The electric field gradient at O in OF⁻ from energy bounds alone

OF⁻ has a bond of 1.52 Å, with z pointing from O to F. Ĥ is the Coulomb Hamiltonian of 10 electrons (8 more are frozen) in 8 orbitals: 1π⁴ 5σ² 2π⁴ of Hartree–Fock (RHF) in aug-cc-pVDZ, and the span of their 3 most occupied MP2 natural virtuals. Its rounded integrals define a finite-basis problem, not the continuum one. Energies are in mEh, with totals counted from E(RHF) = −174.180 Eh. The Fock levels are 1π −355 (85% on F), 5σ −311 (69% on F), 2π −172 (85% on O), 6σ 664 (70% on O) and 3π 1255. Percentages are uncertified weights of orbitals on atoms and, below, of vectors in excitations i → a of the RHF determinant (only the largest are listed).

ψ is the lowest of 326 ¹A₁ states (in C₂v), and A is the electric field gradient at O, Σq(3z² − r²)/r⁵ over all other charges q, about that nucleus (in a.u.). Operators are projected on these states. Enclose ⟨A⟩ in ψ from the concavity of the lowest energy of Ĥ + λA, using a sharp floor under the second level and these trial states, found anew at each λ in fixed orbitals: configuration interaction truncated by excitation rank. Bounds are rounded outwards. Widths are taken from the printed bounds; other table entries, intermediate steps and diagnostics use unrounded values.

As exceptions, the worked example's bounds on ⟨A⟩, its δ, each λ* and ratios quoted in the text come from the printed numbers. The Ritz bound U is rounded up, and Temple's L down.

Shell by shell, RHF gives 0.337 (nuclei and frozen electrons) + 4×0.149 (1π) − 2×0.763 (5σ) + 4×1.473 (2π) ≈ 5.30. A's spectrum lies between A₋ = −7.4 and A₊ = 11.6. With ψ as a trial state, the lowest ¹A₁ level of Ĥ + λ(A − 5.3) obeys E₀(λ) ≤ E₀(0) + λ(⟨A⟩ − 5.3). So ⟨A⟩ is enclosed by a Ritz bound U ≥ E₀(0) and Temple's L = E − σ²/(β − E) ≤ E₀(±λ), where E and σ are a trial state's mean energy and spread. β is the second level (at λ = 0, 70% 2π² → 6σ²) rounded down, and is proved by an untimed Cholesky factorization after lifting the lowest state. λ is in mEh per a.u.

CISDT (127 functions) has U = −91.0. At λ = 20, L = −104.57 − 98.538²/(353 + 104.57) ≈ −125.8, so ⟨A⟩ ≥ 5.3 + (−125.8 + 91.0)/20 ≈ 3.5. At λ = −20, L = −88.63 − 84.597²/(590 + 88.63) ≈ −99.2, so ⟨A⟩ ≤ 5.3 + (−91.0 + 99.2)/20 ≈ 5.8.
λ | E | σ | β | L | ⟨A⟩
−100 | −172.5 | 69.4 | 656 | −178.4 | ≤ 6.2
−50 | −104.1 | 76.1 | 622 | −112.1 | ≤ 5.8
−20 | −88.6 | 84.6 | 590 | −99.2 | ≤ 5.8
−10 | −88.5 | 87.9 | 577 | −100.1 | ≤ 6.3
−5 | −89.4 | 89.6 | 565 | −101.7 | ≤ 7.5
0 | −91.0 | 91.3 | 523 | −104.6 | –
5 | −93.3 | 93.0 | 481 | −108.4 | ≥ 1.8
10 | −96.3 | 94.8 | 438 | −113.2 | ≥ 3.0
20 | −104.6 | 98.5 | 353 | −125.8 | ≥ 3.5
50 | −147.6 | 111 | 90 | −199.6 | ≥ 3.1
100 | −354.4 | 163 | −343 | −2666.7 | ≥ −20.5

Summed over excited states, the uncertified curvature −E₀″(0) is χ = 2×0.493²/637 (58% 2π² → 6σ²) + 2×2.56²/658 (71% 5σ → 6σ) + 2×0.585²/924 (52% 1π 2π → 6σ²) + 2×1.86²/1265 (55% 2π → 3π) + … ≈ 0.0282. If the uncertainty δ = U − L(0) = 13.6 and χ stayed constant, ±λ would give a width of 2δ/λ + χλ, which is least, 1.8, at λ* = √(27.2/0.0282) ≈ 31. Of the actual 2.3, rounding aside, about 64% comes from the errors of L, 26% from curvature and the rest from the error of U.

For each trial space, trying round λ in a range set by λ*, the excitation gap and A's spread, and with the width in units of 0.407, the distance from RHF's 5.298 to the uncertified true 4.891:
trial | dimension | ms each | δ | λ* | best λ tried | lower | upper | width
RHF | 1 | <0.1 | 400 | 170 | 20, −100 | A₋ | 11 | 45
CISD | 43 | 0.4 | 32 | 48 | 20, −50 | 2.4 | 6.2 | 9.3
CISDT | 127 | 0.8 | 14 | 31 | ±20 | 3.5 | 5.8 | 5.7
CISDTQ | 249 | 4 | 1.0 | 8.4 | ±10 | 4.62 | 5.13 | 1.3
CISDTQ5 | 308 | 4 | 0.046 | 1.8 | ±2 | 4.83 | 4.95 | 0.29

From CISDT to CISDTQ5, δ shrinks 300-fold and the width 19-fold. The RHF value, 5.298, is first excluded by CISDTQ, and CISDTQ5 proves that correlation in this space lowers ⟨A⟩ by 0.34 to 0.47 a.u. ⟨A⟩ is positive, as CISD is the first to prove. Of the uncertified shift, −0.407, changes of occupation (chiefly 1π −0.011, 5σ −0.056, 2π −0.026, 6σ +0.060 and 3π +0.033) supply −0.139. The other −0.268 is off-diagonal, A_pq times the density matrix, with its largest terms from 5σ–6σ (2×1.42×(−0.0429) ≈ −0.12), 2π–3π (4×1.29×(−0.0223) ≈ −0.12) and 1π–3π (4×0.466×(−0.0197) ≈ −0.037).

Varying O–F, with new orbitals but λ kept near its best value above, CISDTQ5 gives:
O–F | RHF value | β − U | δ | λ | lower | upper
1.30 Å | 4.39 | 858 | 0.10 | ±2 | 4.05 | 4.24
1.52 Å | 5.3 | 616 | 0.046 | ±2 | 4.83 | 4.95
1.80 Å | 6.18 | 528 | 0.044 | ±2 | 5.796 | 5.871
2.10 Å | 6.76 | 539 | 0.087 | ±5 | 6.572 | 6.633
2.40 Å | 7.08 | 653 | 0.11 | ±10 | 7.007 | 7.043

So ⟨A⟩ rises at each step from 1.30 Å to 2.40 Å.